Seven quantum particles joined as a network of 11 bonds: bounds from springs

Seven distinguishable particles of mass 1, except that number 1 has mass 2, move in the three-dimensional continuum at zero total momentum. They are bonded along 12, 13, 16, 23, 24, 26, 34, 35, 45, 47, 56, and H = Σpᵢ²/2mᵢ + Σ_bonds v(r), with ħ = 1. Bound the ground-state energy E for v = √r and v = r⁴.

Bounds are rounded outwards (lower ones down, upper ones up), and the constants in their formulas in the safe direction. Percentages come from the printed numbers.

If the kinetic energy is at least Σap², with each p conjugate to its bond, then E is at least the sum of the lowest levels e(a) of ap² + v. The naive split divides each particle's 1/2m equally among its bonds. Any springs kr²/2 on the bonds give a split that wastes nothing: if their ground state has ⟨r²⟩ = (3/2)D on a bond, then a = kD²/2 and p = Σₗ⟨rₗ·r⟩pₗ/⟨r²⟩ (optimized Hall–Post). In the tables D, a and e are rounded down in turn, and sums count each bond of a row. For k = 1 the normal modes' z = ω² solve 2z⁶ − 41z⁵ + 332z⁴ − 1345z³ + 2832z² − 2866z + 1040 = 0, and are 0.782, 1.93, 3.10, 3.69, 5.19, 5.81, so Σω = ΣD ≈ 10.64.
bonds | naive a | D | a
12 | 1/12 + 1/8 = 5/24 | 0.81584 | 0.33279
13 | 1/12 + 1/8 = 5/24 | 0.83957 | 0.35243
16 | 1/12 + 1/6 = 1/4 | 0.87960 | 0.38684
23 | 1/8 + 1/8 = 1/4 | 0.91215 | 0.41600
24 | 1/8 + 1/8 = 1/4 | 0.95766 | 0.45855
26 | 1/8 + 1/6 = 7/24 | 0.97828 | 0.47851
34 | 1/8 + 1/8 = 1/4 | 0.93259 | 0.43486
35 | 1/8 + 1/6 = 7/24 | 0.97749 | 0.47774
45 | 1/8 + 1/6 = 7/24 | 0.99691 | 0.49691
47 | 1/8 + 1/2 = 5/8 | 1.30177 | 0.84730
56 | 1/6 + 1/6 = 1/3 | 1.05102 | 0.55232

For v = √r, scaling gives e(a) ≥ 1.83339 a^(1/5). The best springs obey k ∝ 1/D^(3/4), solved by iteration (0.08 s) and rounded.
bond | naive e | e at k = 1 | tuned k | D | a | e
12 | 1.339 | 1.47125 | 1 | 0.83822 | 0.35130 | 1.48727
13 | 1.339 | 1.48822 | 0.98 | 0.86548 | 0.36703 | 1.50035
16 | 1.389 | 1.51621 | 0.93 | 0.92368 | 0.39673 | 1.52389
23 | 1.389 | 1.53841 | 0.9 | 0.96137 | 0.41590 | 1.53834
24 | 1.389 | 1.56867 | 0.85 | 1.03640 | 0.45650 | 1.56726
26 | 1.432 | 1.58209 | 0.85 | 1.04795 | 0.46673 | 1.57422
34 | 1.389 | 1.55211 | 0.87 | 1.00695 | 0.44106 | 1.55651
35 | 1.432 | 1.58158 | 0.84 | 1.06233 | 0.47398 | 1.57908
45 | 1.432 | 1.59408 | 0.82 | 1.09978 | 0.49590 | 1.59343
47 | 1.668 | 1.77362 | 0.6 | 1.65772 | 0.82441 | 1.76393
56 | 1.471 | 1.62814 | 0.78 | 1.16257 | 0.52711 | 1.61300
Summing over bonds gives E ≥ 15.669 (naive), 17.29438 (k = 1) and 17.29728 (tuned k). Parabolas α + 0.25 kr²/2 that touch v lie above it, so envelope theory gives Σα + (3/2)Σω ≤ 10.986 + 14.632 × √0.25, and E ≤ 18.302. A Gaussian with variances sD has ⟨H⟩ ≤ 3.6578/s + 13.723 s^(1/4), so E ≤ 17.376 at s = 1.05. Write it as exp(−ρ²/4s). Any function of this hyperradius ρ sees at most −0.81285∇² + 6.7328 √ρ in 18 dimensions, the operator that reproduces those terms, so E ≤ 17.359.
Thus 17.29728 ≤ E ≤ 17.359. Relative to the best upper bound, the three splits fall short by 9.7%, 0.37% and 0.36%, and the envelope misses by 5.4%. Tuning the springs closes 4% of the gap left at k = 1.

For v = r⁴, scaling gives e(a) ≥ 3.79967 a^(2/3). The best springs obey k ∝ D, solved by iteration (0.06 s) and rounded.
bond | naive e | e at k = 1 | tuned k | D | a | e
12 | 1.335 | 1.8247 | 0.72 | 0.93916 | 0.31752 | 1.7684
13 | 1.335 | 1.8958 | 0.74 | 0.96344 | 0.34344 | 1.8634
16 | 1.507 | 2.0172 | 0.76 | 0.99741 | 0.37803 | 1.9865
23 | 1.507 | 2.1174 | 0.79 | 1.02879 | 0.41807 | 2.1244
24 | 1.507 | 2.2594 | 0.81 | 1.06441 | 0.45885 | 2.2604
26 | 1.671 | 2.3245 | 0.83 | 1.08782 | 0.49109 | 2.3651
34 | 1.507 | 2.1809 | 0.79 | 1.04034 | 0.42751 | 2.1563
35 | 1.671 | 2.3220 | 0.82 | 1.08250 | 0.48044 | 2.3308
45 | 1.671 | 2.3837 | 0.83 | 1.09429 | 0.49695 | 2.3838
47 | 2.777 | 3.4022 | 1 | 1.31216 | 0.86088 | 3.4385
56 | 1.826 | 2.5578 | 0.87 | 1.14531 | 0.57060 | 2.6139
Summing over bonds gives E ≥ 18.314 (naive), 25.2856 (k = 1) and 25.2915 (tuned k). Parabolas α + 3.96 kr²/2 that touch v lie below it, so envelope theory gives Σα + (3/2)Σω ≥ −7.209 + 14.477 × √3.96, and E ≥ 21.599. A Gaussian with variances sD has ⟨H⟩ ≤ 3.6193/s + 189.98 s², so E ≤ 25.611 at s = 0.212. Functions of its hyperradius see at most −0.80429∇² + 0.52773 ρ⁴ in 18 dimensions, so E ≤ 25.527.
Thus 25.2915 ≤ E ≤ 25.527. Relative to the best upper bound, the three splits fall short by 28%, 0.95% and 0.92%, and the envelope misses by 15%. Tuning the springs closes 2% of the gap left at k = 1.